A donor at the centre of a square quantum well in a magnetic field

An electron between hard walls at z = 0 and 1 has H = ½(p + A)² − 1/r, with r measured from z = 0.5 on the axis, and A = (−y, x), in effective atomic units. In the continuum, enclose E, the lowest level with L_z = −1 that is even about the midplane, measured from ½π² + 1.

Bounds are rounded outwards (lower ones down, upper ones up), with the costs Δ rounded down, and θ and the lowest K up. Percentages come from the printed bounds, and the one after “at most” is rounded up.

With ρ the distance in the plane, 1/r ≤ 1/ρ, and dropping the diamagnetic term gives the two-dimensional level n = 3/2, E ≥ −2/9 − 2, the last term being B(L_z − 1)/2.

Subband n is sin(nπz). The next six subbands of even parity, 3, 5, 7, 9, 11 and 13, cost 8, 24, 48, 80, 120 and 168 times ½π² more than the lowest, or at least Δ = 39.4, 118, 236, 394, 592 and 829. Hydrogen's ground state and the diamagnetic inequality give ⟨1/r⟩ ≤ √(2⟨K⟩) for the whole kinetic energy K. The ratio of that bound to K's excess over the threshold falls as K grows. So in the higher subbands it is greatest at their lowest K, about 45.5, where it's √91/39.4 ≤ θ = 0.25. So 0.75Δ is left after the attraction. Let V(ρ) be the elements of 1/r from the lowest subband, with V₁ the diagonal one. Keeping that subband alone, the planar well of depth V₁ bounds E from above. Completing a square with each higher subband's remaining cost gives the deeper well W = V₁ + ΣV²/(0.75Δ), which bounds it from below. The table shows three of the V. Its W sums five, unrounded, and charges the rest of the variance to the sixth Δ.
ρ | 1/ρ | V₁ | V to 3 | V to 5 | V to 7 | variance of 1/r | W | 2.13/ρ − 1.64 + 0.5ρ²
0.04 | 25.0 | 9.66 | −5.0 | 3.0 | −2.1 | 43 | 10.7 | 51.6
0.06 | 16.7 | 8.11 | −3.6 | 1.9 | −1.1 | 19 | 8.61 | 33.9
0.1 | 10.0 | 6.25 | −2.2 | 0.83 | −0.39 | 5.6 | 6.42 | 19.7
0.2 | 5.00 | 4.01 | −0.80 | 0.13 | −0.044 | 0.66 | 4.03 | 9.03
0.3 | 3.33 | 2.94 | −0.37 | 0.016 | −0.010 | 0.14 | 2.94 | 5.51
0.4 | 2.50 | 2.31 | −0.19 | −0.0055 | −0.0052 | 0.038 | 2.31 | 3.77
0.7 | 1.43 | 1.39 | −0.047 | −0.0056 | −0.0020 | 0.0022 | 1.39 | 1.65
1 | 1.00 | 0.985 | −0.017 | −0.0026 | −9.0e-4 | 3.1e-4 | 0.985 | 0.990
2 | 0.500 | 0.498 | −0.0023 | −4.1e-4 | −1.4e-4 | 5.6e-6 | 0.498 | 1.43
3 | 0.333 | 0.333 | −7.0e-4 | −1.3e-4 | −4.4e-5 | 5.0e-7 | 0.333 | 3.57
The last column is proved to exceed W, so E ≥ −2 + 1.64 − 2.13²/(2·1.5²) ≥ −1.369. The mean squared separation along z is 1·(1/12 − 0.5/π²) ≈ 0.03267, so far out V₁ ≈ 1/ρ − 0.0163/ρ³.

Fine staircases put V₁'s level between −0.927578 and −0.927299, so E ≤ −0.927299. All the V² add up to the variance of 1/r in the lowest subband, so W's sum can stop after a few terms, with the remainder charged to the next Δ:
terms | next Δ | lower | gap/binding | seconds
0 | 39.4 | −0.927874 | 0.062% | 0.5
1 | 118 | −0.927858 | 0.060% | 0.6
2 | 236 | −0.927857 | 0.060% | 0.5
3 | 394 | −0.927857 | 0.060% | 0.5
5 | 829 | −0.927857 | 0.060% | 0.6
So one subband misses at most 0.061% of the binding energy, which is taken at the upper bound. The staircases' own error is 50% of the last gap.

The one-subband state has ⟨ρ⟩ ≈ 1.18 and ⟨V₁⟩ ≈ 0.994, and ⟨V²⟩/Δ is 0.0079/39.4 ≈ 2.0e-4 for 3, 4.9e-4/118 ≈ 4.2e-6 for 5, 1.3e-4/236 ≈ 5.5e-7 for 7, 4.4e-5/394 ≈ 1.1e-7 for 9 and 2.0e-5/592 ≈ 3.4e-8 for 11 (uncertified).

Moving the donor (at the centre only odd n couple):
its z | θ | lower | upper | gap/binding
0.5 | 0.25 | −0.927857 | −0.927299 | 0.060%
0.375 | 0.44 | −0.91767 | −0.91638 | 0.14%
0.25 | 0.44 | −0.88888 | −0.88681 | 0.23%
0.125 | 0.44 | −0.84784 | −0.84582 | 0.24%
0 | 0.44 | −0.80199 | −0.80036 | 0.20%
−0.25 | 0.44 | −0.71202 | −0.71098 | 0.15%